Confining the equilibrium size of ¹A₁ in two electrons on four charges 1/3 (right-angled pyramid)

Two electrons move in the continuum around fixed point charges: X(2), X(3) and X(4) are each a distance R from X(1), in three perpendicular directions. In atomic units Ĥ = h₁ + h₂ + 1/r₁₂ + C/R, with h = −∇²/2 − (1/3)/r_X(1) − (1/3)/r_X(2) − (1/3)/r_X(3) − (1/3)/r_X(4). Here C/R is the centres' exact repulsion, so C is 3·(1/9)/1 + 3·(1/9)/1.414 ≈ 0.569. The point group is C3v, with X(1) at (0, 0, −0.43)R, X(2) at (0.82, 0, 0.14)R, X(3) at (−0.41, 0.71, 0.14)R and X(4) at (−0.41, −0.71, 0.14)R. E(R) is the lowest level in ¹A₁ (totally symmetric). Where is its minimum, with the shape held fixed?

Bounds are rounded outwards (lower ones down, upper ones up), C is rounded down in the bound for small R, and each chord's constant term comes from its rounded slope. Gaps and percentages come from the printed numbers, and the gaps are rounded up.

At each size, h is replaced by certified lower bounds on its levels, and 1/r₁₂ by the smaller (Q r₁₂ Q)⁻¹ on a set Q of orbital pairs. That is Bazley's lower bound on E, and it also gives a ρ below the next level. A normalized ψ of K correlated Gaussians gives the upper bound λ, with residual r = (Ĥ − λ)ψ. For a shift c that makes Ĥ + c positive, (Ĥ − E)(Ĥ − ρ)/(Ĥ + c) ≥ 0. This weighted form of Temple's inequality puts E within the gap μ(ρ + c)/(ρ − λ) of λ, for a certified μ ≥ ⟨r|(Ĥ + c)⁻¹|r⟩, rounded up far enough to cover the rounding of λ. An uncertified scan with a small basis locates the well and guides the choice of sizes. At R = 1.91, where ρ = −0.222 and c = 1.083:

K | λ | weighted gap
8 | −0.2969 | 0.00293·0.861/0.0749 ≤ 0.0337
16 | −0.29797 | 0.000345·0.861/0.07597 ≤ 0.00392
32 | −0.298080 | 4.00×10⁻⁵·0.861/0.076080 ≤ 0.000453
64 | −0.2980942 | 4.59×10⁻⁶·0.861/0.0760942 ≤ 0.0000520
128 | −0.29809562 | 5.10×10⁻⁷·0.861/0.07609562 ≤ 0.00000578
256 | −0.298095772 | 6.55×10⁻⁸·0.861/0.076095772 ≤ 0.000000742

The well's lowest upper bound is U = −0.298095772, at R = 1.91. Other sizes, each with its own c, can do with fewer Gaussians where they lie well above that:

R | Bazley | ρ | K | λ | weighted gap | best lower bound L | seconds
1 | −0.2252 | −0.109 | 8 | −0.2155 | 0.00331·1.452/0.1065 ≤ 0.0452 | −0.2252 | 14
1.6 | −0.3001 | −0.208 | 32 | −0.293372 | 3.55×10⁻⁵·1.127/0.085372 ≤ 0.000469 | −0.293841 | 15
1.83 | −0.3041 | −0.219 | 128 | −0.29784578 | 5.70×10⁻⁷·1.041/0.07884578 ≤ 0.00000753 | −0.29785331 | 36
1.89 | −0.3041 | −0.220 | 256 | −0.298082192 | 6.68×10⁻⁸·0.879/0.078082192 ≤ 0.000000752 | −0.298082944 | 130
1.903 | −0.3040 | −0.221 | 256 | −0.298094502 | 7.71×10⁻⁸·0.88/0.077094502 ≤ 0.000000881 | −0.298095383 | 140
1.91 | −0.3042 | −0.222 | 256 | −0.298095772 | 6.55×10⁻⁸·0.861/0.076095772 ≤ 0.000000742 | −0.298096514 | 130
1.915 | −0.3040 | −0.221 | 256 | −0.29809441 | 9.16×10⁻⁸·0.862/0.07709441 ≤ 0.00000103 | −0.29809544 | 130
1.928 | −0.3041 | −0.222 | 256 | −0.29808229 | 9.57×10⁻⁸·0.863/0.07608229 ≤ 0.00000109 | −0.29808338 | 130
1.99 | −0.3035 | −0.224 | 128 | −0.2978638 | 1.09×10⁻⁶·0.851/0.0738638 ≤ 0.0000126 | −0.2978764 | 30
2.25 | −0.2994 | −0.226 | 64 | −0.2947243 | 4.21×10⁻⁶·0.782/0.0687243 ≤ 0.0000480 | −0.2947723 | 17
3.7 | −0.2597 | −0.218 | 8 | −0.2566 | 0.00168·0.549/0.0386 ≤ 0.0239 | −0.2597 | 12
8 | −0.1805 | −0.166 | 8 | −0.1790 | 0.00187·0.333/0.0130 ≤ 0.0480 | −0.1805 | 13
17 | −0.1381 | −0.139 | 8 | −0.1323 | no bound | −0.1381 | 36

Scaling lengths by R turns R²Ĥ into a kinetic energy plus R times a fixed potential, so R²E is concave and lies above its chords. Between sizes a and b, R²(E − U) is therefore at least its own chord less |U|(R − a)(b − R). Give each size with L > U the reach w = R√((L − U)/|U|), rounded down. By Cauchy–Schwarz, E stays above U between two sizes whose reaches add up to more than the step between them:

R | L − U | w | w + next w, against the step
1 | 0.072895772 | 0.494 | 0.685 > 0.6
1.6 | 0.004254772 | 0.191 | 0.2431 > 0.23
1.83 | 0.000242462 | 0.0521 | 0.0644 > 0.06
1.89 | 0.000012828 | 0.0123 | 0.01447 > 0.013
1.903 | 0.000000389 | 0.00217 | —
1.91 | −0.000000742 | no reach | —
1.915 | 0.000000332 | 0.00202 | 0.01442 > 0.013
1.928 | 0.000012392 | 0.0124 | 0.0663 > 0.062
1.99 | 0.000219372 | 0.0539 | 0.2909 > 0.26
2.25 | 0.003323472 | 0.237 | 1.557 > 1.45
3.7 | 0.038395772 | 1.32 | 6.34 > 4.3
8 | 0.117595772 | 5.02 | 17.42 > 9
17 | 0.159995772 | 12.4 | —

For small R, uniting the centres and dropping the electrons' repulsion (1s², charge 4/3) gives E ≥ −16/9 + 0.569/R, which is at least 0.11 up to R = 0.3. Its reach there is 0.351, and 0.845 > 0.7 joins it to R = 1. For large R, the lowest level of h is above −0.1155 at R = 17 and never falls on stretching (Lieb and Simon), so from there on E ≥ −0.2310 > U. Over all R, then, E is lowest between R = 1.903 and 1.915 (±0.31%). The chords there, rounded down to R²E ≥ 1.084617916 − 1.137227125R and 1.088828171 − 1.139431447R, keep E above −0.29809704 and −0.29809663, so that minimum is in [−0.29809704, −0.298095772]. The minimum is between 0.186984660 and 0.18698593 below separated centres with one 1s electron on a charge 1/3 and one 1s electron on another charge 1/3 (−1/18 − 1/18 = −1/9), a depth known to ±0.00034%. Other ways of breaking up, or of changing shape, may lie lower. Bazley's bounds alone first exceed U at R = 1 and 3.7, going outwards.